Delsarte–Yudin and Cohn–Woo three-point bounds for 41 axes on ℝP⁵ with the Yukawa repulsion exp(−5r)/r

N = 41 undirected axes in ℝ⁶ act as classical particles. Two at an angle θ have the distance r = sin θ. The energy E sums exp(−5r)/r over all 820 pairs, and E₀ is its minimum.

Bounds are rounded outwards (lower ones down, upper ones up). The percentages that pairs and triples leave or close come from the printed bounds.

Write exp(−5r)/r as f(t), with t = cos²θ. The zonal polynomials of ℝP⁵ are P₁ = (6t − 1)/5, P₂ = (80t² − 48t + 3)/35, P₃ = (112t³ − 120t² + 30t − 1)/21, P₄ = (2304t⁴ − 3584t³ + 1680t² − 240t + 5)/165, … By the addition theorem, each structure factor S_k = 1 + (2/41) Σ_pairs P_k(t) is a sum of squares. For h = Σ c_k P_k,
E = 840.5 c₀ − 20.5 h(1) + Σ_pairs (f − h) + 20.5 Σ_(k≥1) c_k S_k,
so E₀ ≥ 840.5 c₀ − 20.5 h(1) if h ≤ f and c₁, c₂, … ≥ 0.

Where should h touch f? The uniform moments are ⟨t^j⟩ = 1/6, 1/16, 1/32, … If S₁ to S_m vanished, a particle's 40 partners would have Σ t^j = 41⟨t^j⟩ − 1 = 35/6, 25/16, 9/32, … up to j = m. Rule m, the Gauss or Radau quadrature for these sums, puts w partners at each root t of a polynomial. As f's derivatives are nonnegative, its Hermite interpolant there is an h ≤ f. Each has c_k ≥ 0, and proves E₀ ≥ 20.5 Σ w f. The last column is the rule's own 1 + Σ w P_(m+1)(t), which no real configuration can make negative. All entries are calculated from the unrounded t and w.
m | polynomial | t (w) | f(t) | lower bound | S_(m+1)
1 | 48t − 7 | 0.146 (40) | 0.01065 | 8.73 | −1.6
2 | t(56t − 15) | 0 (18.22), 0.268 (21.78) | 0.006738, 0.01621 | 9.7520 | 0.73
At m = 3, 320t² − 24t − 9 has a root outside (0, 1). Rule 2 has S₄ = 2.1, S₅ = 0.0046, S₆ = 1.4, S₇ = 1.0, S₈ = 0.91, and nothing negative up to k = 14, so by duality those degrees add nothing.

For an explicit h of degree 2, round the nodes to 0, 0.25, 0.25 (doubled where h is tangent). Calculated unrounded and shown to 7 decimals, f's divided differences are
order 0: 0.0067379, 0.0152026, 0.0152026
order 1: 0.0338588, 0.0540213
order 2: 0.0806502
h = 0.0067379 + 0.0338588t + 0.0806502t(t − 0.25)
= 0.0067379 + 0.0136962t + 0.0806502t²
= 0.0140613 + 0.0517386 P₁ + 0.0352845 P₂.
Here f − h = t(t − 0.25)² f⁽³⁾(ξ)/6 ≥ 0, h(1) = 0.1010844 and E₀ ≥ 9.746.

Could real particles follow rule 2? Call its shells A, B. The polynomials ℓ_a = Σ ℓ_ak P_k that are 1 on shell a and 0 on the others are 0.3778 − 3.1111 P₁, 0.6222 + 3.1111 P₁. Sums of their products would be uniform averages, so a pair in shell c, at t, would carry 41 Σ ℓ_ak ℓ_bk P_k(t)/n_k − ℓ_a(1)δ_bc − ℓ_b(1)δ_ac triangles with the other sides a and b, where n_k = 1, 20 counts harmonics. The table uses the unrounded t and ℓ.
ab on c | Gram determinant (best signs) | count
AA on A | 1 | 7.35
AB on A | 0.732 | 9.873
BB on A | 0.464 | 11.905
AA on B | 0.732 | 8.261
AB on B | 0.464 | 9.961
BB on B | 0.474 | 10.816
The counts aren't all integers.

For three distinct particles x, y, z let u = x·y, v = x·z, p = y·z − uv and q = (1 − u²)(1 − v²). The zonal polynomials of the azimuths about x become Q₀ = 1, Q₁ = p, Q₂ = (5p² − q)/4, Q₃ = (7p³ − 3pq)/4, Q₄ = (21p⁴ − 14p²q + q²)/8, Q₅ = (33p⁵ − 30p³q + 5pq²)/8, … Averaged over triples, for i, j of the parity of k, M_k[i, j] = 39⟨u^i v^j Q_k⟩ + ⟨u^(i+j) (1 − u²)^k⟩ is positive semidefinite, by the same addition theorem, and the Gram determinant requires q ≥ p². A semidefinite program adds this up to total degree D, and interval arithmetic verifies its bound (D = 24 lost precision and is left out).
D | moments | nearest shells t (w) with w > 0.06, uncertified | lower bound | seconds
8 | 14 | 0 (18.2), 0.27 (21.8) | no gain | 0.4
12 | 33 | 0 (17.7), 0.07 (1), 0.27 (21.2), 0.35 (0.2) | 9.7609 | 0.4
16 | 63 | 0 (16.6), 0.05 (1.9), 0.16 (1.9), 0.28 (19.6) | 9.7761 | 2.3
20 | 107 | 0 (17.1), 0.05 (0.9), 0.14 (2.4), 0.27 (18.7), 0.33 (0.9) | 9.7800 | 10

The best of 1000 numerical descents has, numerically, 11 kinds of site, with t from 0 to 0.406. Its verified energy gives 9.7800 ≤ E₀ ≤ 9.8423. Random positions average 16.160, so the correlation energy (the amount that the upper bound saves) is 6.318. Pairs alone leave 1.4% of the correlation energy. Triples close 0% of that at D = 8, 9.9% at D = 12, 26.7% at D = 16 and 31.0% at D = 20, leaving 0.99%.

At D = 16 the gain over pairs (uncertified) falls to 86% without q ≥ p², 95% without M₀, 47% without M₁, 19% without M₂, 48% without M₃, 77% without M₄ and 77% without M₅. These tests don't cover the other constraints. At D = 20, S₁ to S₄ are 0.00031, 0.0027, 0.78, 2.0 in the relaxed optimum and 0.0039, 0.037, 0.78, 1.9 in the trial. On the trial, the certificate's slack comes from M₂ (29%), M₅ (25%), penalized triangles (18%), M₃ (14%), M₄ (6%) and smaller terms (8%). No pair's slack can exceed the gap, so interval bounds on it show that a ground state has every r ≥ 0.29.